Relaxation rate of a birth–death process with self-repressed production

A count n = 0, 1, 2, … rises by one at rate b(n) = 40/(n + 6) (self-repressed production) and falls by one at rate d(n) = n + 0.2n(n − 1) (decay + pairwise competition). Bound the generator's gap Δ, with no cut-off on n.

Bounds are rounded outwards (lower ones down, upper ones up), and the constant B in Hardy's inequality is rounded up. Percentages come from the printed bounds.

For any observable f, the differences f(n+1) − f(n) decay under a tridiagonal matrix whose row n is −d(n), a(n) = b(n) + d(n+1), −b(n+1). Constants drop out, so its lowest level is Δ. A positive trial vector with successive ratios v(n) gives Chen's Barta-type bound Δ ≥ inf κ(n), κ = a(n) − d(n)/v(n−1) − b(n+1)v(n).
With v = 1, κ = (2n³ + 31n² + 149n + 410)/[5(n + 6)(n + 7)], and runs 41/21, 74/35, 106/45, 119/45, 163/55, 109/33, …. Its least value is at n = 0, so Δ ≥ 41/21.

From π(n+1)/π(n) = b(n)/d(n+1), the equilibrium π runs 0.0157, 0.1048, 0.2495, 0.2971, 0.2063, 0.0917, 0.0278, 0.0060, …, with median 3. Hardy's inequality gives Δ ≥ 1/(4B), where B is the largest product of a tail's probability and the resistance Σ1/(πb) between it and the median. From the unrounded π, the largest on each side are 0.1205 × 2.471 for n ≤ 1 and 0.3329 × 0.7574 for n ≥ 4. So Δ ≥ 1/(4 × 0.298) ≥ 0.838.

To force κ ≥ x, take p(n) = b(n+1)v(n) from the pivots p(n) = a(n) − x − b(n)d(n)/p(n−1):
n | b | d | a | p at x = 2.55, rounded down | at 2.56, up
0 | 20/3 | 0 | 23/3 | 5.116 | 5.107
1 | 40/7 | 1 | 284/35 | 4.447 | 4.436
2 | 5 | 2.4 | 9.2 | 3.951 | 3.935
3 | 40/9 | 4.2 | 488/45 | 3.569 | 3.541
4 | 4 | 6.4 | 13 | 3.277 | 3.211
5 | 40/11 | 9 | 172/11 | 3.099 | 2.885
6 | 10/3 | 12 | 281/15 | 3.275 | 2.309
7 | 40/13 | 15.4 | 1448/65 | – | −0.8047
As p(6) ≥ b(7), continue with v = 1. Then κ(7 + j) − 2.55 ≥ (8j³ + 241j² + 2131j + 5350)/[20(j + 13)(j + 14)] ≥ 0, so Δ ≥ 2.55. The pivot −0.8047 shows that a finite block has a level at or below 2.56, so Δ ≤ 2.56.

The same two tests, with x optimized:
pivots kept | tail v | Δ ≥ | Δ ≤ | width over the best upper bound | seconds
2 | 1 | 2.08 | 5.49 | 133% | 0.1
3 | 1 | 2.25 | 4.14 | 74% | 0.1
5 | 1 | 2.497 | 2.85 | 14% | 0.1
6 | 1 | 2.539 | 2.646 | 4.2% | 0.09
8 | 1 | 2.55514 | 2.5589 | 0.15% | 0.1
9 | 1 | 2.55552 | 2.55596 | 0.017% | 0.1
11 | 1 | 2.55557 | 2.55558 | <0.001% | 0.1

So 2.55557 ≤ Δ ≤ 2.55558, a width of under 0.001% of the upper bound. Hardy reaches 33% of that bound, and v = 1 reaches 76%. The test function n has ⟨b⟩/Var n ≈ 4.54/1.76, about 1.01 times that bound (uncertified).